Forces and potentials from energy bounds for ¹Σg⁺, ³Σu⁺ and ¹Σu⁺ in two electrons on four charges 3/2 (line with spacings R, 2R/3 and R, R = 1.5 bohr)

Two electrons move in the continuum around fixed point charges: X(1), X(2), X(3) and X(4) lie on a line in that order, with spacings R, 2R/3 and R, where R = 1.5. In atomic units Ĥ = h₁ + h₂ + 1/r₁₂, with h = −∇²/2 − (3/2)/r_X(1) − (3/2)/r_X(2) − (3/2)/r_X(3) − (3/2)/r_X(4). Energies omit the Coulomb energy among the centres, (9/4)/1 + 2·(9/4)/1.5 + 2·(9/4)/2.5 + (9/4)/4 = 7.6125. The point group is D∞h, of whose rotations about the z axis only multiples of 45° are used to sort the states. In each of the sectors ¹Σg⁺ (totally symmetric), ³Σu⁺ (transforming like z) and ¹Σu⁺, the levels are E₀ ≤ E₁ ≤ …, with each multiplet counted once. What does an enclosure of E₀ prove about the exact state?

Bounds are rounded outwards (lower ones and ρ down, upper ones up), and the factor 2λ + 2c − s is rounded up. Relative widths come from the printed numbers.

Certified lower bounds on the levels of h include −4.378 (1σg), −3.381 (1σu), −2.864 (2σg) and −2.173 (2σu). Their sums bound the levels of Ĥ, as the repulsion is positive. Bazley's projection, 1/r₁₂ ≥ (Q r₁₂ Q)⁻¹ with Q spanned by the pairs of 37 orbitals, restores part of it:

sector | some low configurations without repulsion | Bazley's E₀ ≥ | Bazley's E₁ ≥
¹Σg⁺ | (1σg)² −8.756, 1σg 2σg −7.242, (1σu)² −6.762 | −7.820 | −6.659
³Σu⁺ | 1σg 1σu −7.759, 1σg 2σu −6.551, 1σu 2σg −6.245 | −7.219 | −6.001
¹Σu⁺ | 1σg 1σu −7.759, 1σg 2σu −6.551, 1σu 2σg −6.245 | −7.016 | −5.868

A normalized ψ of K correlated Gaussians has λ = ⟨Ĥ⟩ and r = (Ĥ − λ)ψ. Even with half its kinetic energy, h is certified to stay above −6. So with T the electrons' kinetic energy and any s > 0, Ĥ + c ≥ (T + s)/2 for c = 12 + s/2. Given ρ ≤ E₁ and μ ≥ ⟨r|(Ĥ + c)⁻¹|r⟩, the weighted Temple inequality bounds λ − E₀ by ε = μ(ρ + c)/(ρ − λ). Where Bazley's bound on E₀ is closer, ε is the distance to that. The part χ of ψ orthogonal to the exact state lies above ρ and has ⟨χ|Ĥ − E₀|χ⟩ ≤ ε, so ‖χ‖² ≤ b = ε/(ρ − λ) and ⟨χ|T|χ⟩ ≤ τ = 2ε + (2λ + 2c − s)b. By hydrogen's inequality ⟨χ|1/r|χ⟩ ≤ ‖χ‖‖∇χ‖, its 1/r₁₂ is at most √(bτ), and its Σ1/r over both electrons twice that. For an operator A ≥ 0, √⟨A⟩ obeys the triangle inequality, so the exact mean lies between the two values (√⟨ψ|A|ψ⟩ ± √⟨χ|A|χ⟩)², once the larger is divided by 1 − b. Each step is rounded outwards, with μ covering the rounding of λ, and each ± has one more unit in its last digit for the rounding of the root before it.

¹Σg⁺ has ρ = −6.659, s = 2 and c = 13. Some smaller bases give:

K | λ | μ | ε | b | τ | √(T in ψ) ± √τ | exact T
32 | −7.7740 | 0.00186 | 0.0106 | 0.00951 | 0.102 | 1.668 ± 0.321 | [1.8, 4.0]
64 | −7.77472 | 0.000219 | 0.00125 | 0.00113 | 0.0121 | 1.669 ± 0.111 | [2.42, 3.18]
128 | −7.7747981 | 1.73×10⁻⁵ | 0.0000984 | 8.82×10⁻⁵ | 0.000943 | 1.6688 ± 0.0309 | [2.68, 2.89]

At K = 256 (46 s), λ = −7.7748033 and μ = 1.94×10⁻⁶. Rounding up, ε = 0.0000111, b = 0.0000111/1.1158033 = 9.95×10⁻⁶, τ = 2·0.0000111 + 8.46·9.95×10⁻⁶ = 0.000107 and √(bτ) = 3.27×10⁻⁵.

A | mean in ψ | its root ± √(bound in χ) | exact mean | relative width
T | 2.78487 | 1.6688 ± 0.0105 | [2.749, 2.821] | 2.6%
1/r₁₂ | 0.865045 | 0.93008 ± 0.00573 | [0.854, 0.876] | 2.5%
Σ1/r_X(1) | 1.138301 | 1.06691 ± 0.00810 | [1.121, 1.156] | 3.1%
Σ1/r_X(2) | 2.669939 | 1.63399 ± 0.00810 | [2.643, 2.697] | 2.0%

³Σu⁺ has ρ = −6.001, s = 2 and c = 13. Some smaller bases give:

K | λ | μ | ε | b | τ | √(T in ψ) ± √τ | exact T
32 | −7.2094 | 0.00265 | 0.0096 | 0.00795 | 0.0955 | 1.745 ± 0.311 | [2.0, 4.3]
64 | −7.21037 | 0.000270 | 0.00157 | 0.00130 | 0.0156 | 1.746 ± 0.126 | [2.62, 3.51]
128 | −7.210466 | 2.25×10⁻⁵ | 0.000131 | 0.000109 | 0.00131 | 1.7460 ± 0.0363 | [2.92, 3.18]

At K = 256 (47 s), λ = −7.2104737 and μ = 2.41×10⁻⁶. Rounding up, ε = 0.0000140, b = 0.0000140/1.2094737 = 1.16×10⁻⁵, τ = 2·0.0000140 + 9.58·1.16×10⁻⁵ = 0.000140 and √(bτ) = 4.03×10⁻⁵.

A | mean in ψ | its root ± √(bound in χ) | exact mean | relative width
T | 3.04857 | 1.7460 ± 0.0120 | [3.006, 3.091] | 2.8%
1/r₁₂ | 0.518474 | 0.72005 ± 0.00636 | [0.509, 0.528] | 3.7%
Σ1/r_X(1) | 1.390966 | 1.17939 ± 0.00899 | [1.369, 1.413] | 3.2%
Σ1/r_X(2) | 2.201538 | 1.48376 ± 0.00899 | [2.174, 2.229] | 2.5%

¹Σu⁺ has ρ = −5.868, s = 2 and c = 13. Some smaller bases give:

K | λ | μ | ε | b | τ | √(T in ψ) ± √τ | exact T
32 | −6.9881 | 0.00319 | 0.0204 | 0.0183 | 0.225 | 1.746 ± 0.476 | [1.6, 5.1]
64 | −6.98919 | 0.000388 | 0.00247 | 0.00221 | 0.0272 | 1.746 ± 0.166 | [2.4, 3.7]
128 | −6.989326 | 3.23×10⁻⁵ | 0.000206 | 0.000184 | 0.00226 | 1.7464 ± 0.0477 | [2.88, 3.22]

At K = 256 (45 s), λ = −6.9893371 and μ = 3.66×10⁻⁶. Rounding up, ε = 0.0000233, b = 0.0000233/1.1213371 = 2.08×10⁻⁵, τ = 2·0.0000233 + 10.03·2.08×10⁻⁵ = 0.000256 and √(bτ) = 7.30×10⁻⁵.

A | mean in ψ | its root ± √(bound in χ) | exact mean | relative width
T | 3.04994 | 1.7464 ± 0.0161 | [2.99, 3.11] | 3.9%
1/r₁₂ | 0.659982 | 0.81239 ± 0.00856 | [0.646, 0.674] | 4.2%
Σ1/r_X(1) | 1.40764 | 1.1864 ± 0.0122 | [1.378, 1.437] | 4.2%
Σ1/r_X(2) | 2.15878 | 1.4693 ± 0.0122 | [2.123, 2.195] | 3.3%

The total energy E is E₀ ∈ [λ − ε, λ] plus the centres' own 7.6125. The virial theorem gives the force on a uniform stretch, −R dE/dR = E + ⟨T⟩:

state | E | E + ⟨T⟩ | dE/dR | the frame tends to
¹Σg⁺ | [−0.1624, −0.1623] | [2.5866, 2.6587] | [−1.773, −1.724] | expand
³Σu⁺ | [0.4020, 0.4021] | [3.4080, 3.4931] | [−2.329, −2.272] | expand
¹Σu⁺ | [0.6231, 0.6232] | [3.6131, 3.7332] | [−2.489, −2.408] | expand

The exact means are ordered (with overlapping ones in braces) as follows.
T: ¹Σg⁺ < {¹Σu⁺, ³Σu⁺}
1/r₁₂: ³Σu⁺ < ¹Σu⁺ < ¹Σg⁺
Σ1/r_X(1): ¹Σg⁺ < {³Σu⁺, ¹Σu⁺}
Σ1/r_X(2): {¹Σu⁺, ³Σu⁺} < ¹Σg⁺